Casimir bounds for Mn₆Fe₄ as a 10-site fragment of the honeycomb lattice

Sites 1, 2, 5, 6 are Fe³⁺ (s = 5/2); sites 3, 4, 7, 8, 9, 10 are Mn²⁺ (s = 5/2). H = Σ J Sᵢ·Sⱼ over 9 bonds (model values, cm⁻¹):
J = 10 on 5–6
J = 4 on 1–4, 2–3, 3–5, 4–6, 5–8
J = 2 on 7–9, 8–10
J = 1 on 7–8
Bound E₀, the lowest of its 6.0×10⁷ energies, by splitting H into solvable pieces.

Bounds, including those in the coupled state's steps, are rounded outwards (lower ones down, upper ones up). Gaps, the slack and its shares come from the printed numbers.

If H is a sum of pieces, E₀ is at least the sum of their lowest eigenvalues. S(A) sums the spins on the sites A, so S(A)² = Σ s(s+1) + 2Σ Sᵢ·Sⱼ. Two such spins of sizes a and b, coupled to c (written a ⊗ b → c), have S(A)·S(B) = [c(c+1) − a(a+1) − b(b+1)]/2.

Minimizing each bond, E₀ ≥ −5×4×(5/2)×(5/2 + 1) − 10×(5/2)×(5/2 + 1) − (5/2)×(5/2 + 1) − 2×2×(5/2)×(5/2 + 1) = −306.25. That would need S₅·S(3,6,8) = −3×8.75 = −26.25, below its minimum −21.25.

A star is a site with some of its neighbours. A linear program shares the couplings among stars:
  4 S₃·S(2,5) ≥ −4×(5/2)×(5 + 1) = −60
  4 S₄·S(1,6) ≥ −4×(5/2)×(5 + 1) = −60
  2 S₅·S(6,8) ≥ −2×(5/2)×(5 + 1) = −30
  S₇·S(8,9) ≥ −(5/2)×(5 + 1) = −15
  2 S₈·S(5,10) ≥ −2×(5/2)×(5 + 1) = −30
  8 S₅·S₆ ≥ −8×(5/2)×(5/2 + 1) = −70
  S₇·S₉ ≥ −(5/2)×(5/2 + 1) = −8.75
Pairs in several pieces get their full J: 8 + 2 = 10 on 5–6; 2×2 = 4 on 5–8; 2×1 = 2 on 7–9. So E₀ ≥ −60 − 60 − 30 − 15 − 30 − 70 − 8.75 = −273.75.

Any state's mean energy bounds E₀ from above. A collinear state with 2, 4, 5, 7, 10 down satisfies every bond and gives −62.5 − 5×25 − 2×12.5 − 6.25 = −218.75. In a coupled state Sᵢ acts as gᵢS(A) (projection theorem), with g = 1 at first. Joining A to B adds the energy K times the product S(A)·S(B), where K = Σ J gᵢgⱼ over the bonds between them:
  Align S(2,4) to 5: g = 1/2.
  Align S(3,6,8) to 15/2: g = 1/3.
  Align S(7,10) to 5: g = 1/2.
  S(7,10) with S₉, 5 ⊗ 5/2 → 5/2: product (8.75 − 30 − 8.75)/2 = −15, K = 2×(1/2) = 1, energy −15; g scales by (30 − 15)/8.75 = 12/7 and −5/7.
  S(2,4) with S(7,9,10), 5 ⊗ 5/2 → 15/2: product (63.75 − 30 − 8.75)/2 = 12.5, K = 0, energy 0; g scales by (30 + 12.5)/63.75 = 2/3 and 1/3.
  S₁ with S(2,4,7,9,10), 5/2 ⊗ 15/2 → 5: product (30 − 8.75 − 63.75)/2 = −21.25, K = 4×(1/3) = 4/3, energy −85/3; g scales by (8.75 − 21.25)/30 = −5/12 and 17/12.
  S(3,6,8) with S₅, 15/2 ⊗ 5/2 → 5: product (30 − 63.75 − 8.75)/2 = −21.25, K = 2×4×(1/3) + 10×(1/3) = 6, energy −127.5; g scales by (63.75 − 21.25)/30 = 17/12 and −5/12.
  S(1,2,4,7,9,10) with S(3,5,6,8), 5 ⊗ 5 → 0: product (0 − 30 − 30)/2 = −30, K = 2×4×(17/36)×(17/36) + 1×(17/42)×(17/36) + 2×(17/42)×(17/36) > 2.35736, energy < −70.720.
So E₀ ≤ −15 − 85/3 − 127.5 − 70.720 < −241.55, with S = 0.

method | certified E₀ | relative gap to −253.60
9 bonds | ≥ −306.25 | 21%
+ 12 stars | ≥ −273.75 | 7.9%
+ mixtures of S(A)², S(B)², S(A)·S(B) (2 s) | ≥ −273.75 | 7.9%
SDP, ⟨O†O⟩ ≥ 0 for O linear in the spins (45 moments, <0.1 s) | ≥ −306.26 | 21%
SDP, O quadratic (1080 moments, 0.6 s) | ≥ −254.35 | 0.30%
collinear | ≤ −218.75 | 14%
coupled | ≤ −241.55 | 4.8%
matrix-product state (80 multiplets kept, S = 0, 1 s) | ≤ −253.60 | 0

Uncertified ⟨Sᵢ·Sⱼ⟩ in the matrix-product state (coupled state in brackets): −7.87 (−7.08) on 1–4, −7.97 (−6.69) on 2–3, −6.26 (−7.08) on 3–5, −6.60 (−6.69) on 4–6, −7.58 (−7.08) on 5–6, −6.44 (−7.08) on 5–8, −5.65 (−5.73) on 7–8, −8.24 (−7.50) on 7–9, −7.56 (−5.73) on 8–10. The last split's slack, −253.6 + 273.75 = 20.15, divides among its pieces by how far their means in that state (from unrounded correlations) exceed their minima:
piece | mean | minimum | share
8 S₅·S₆ | −60.64 | −70 | 46%
4 S₃·S(2,5) | −56.9 | −60 | 15%
4 S₄·S(1,6) | −57.9 | −60 | 10%
2 S₈·S(5,10) | −28.0 | −30 | 10%
2 S₅·S(6,8) | −28.05 | −30 | 10%
S₇·S(8,9) | −13.9 | −15 | 5%
S₇·S₉ | −8.24 | −8.75 | 3%
Rounding makes the shares total 99%.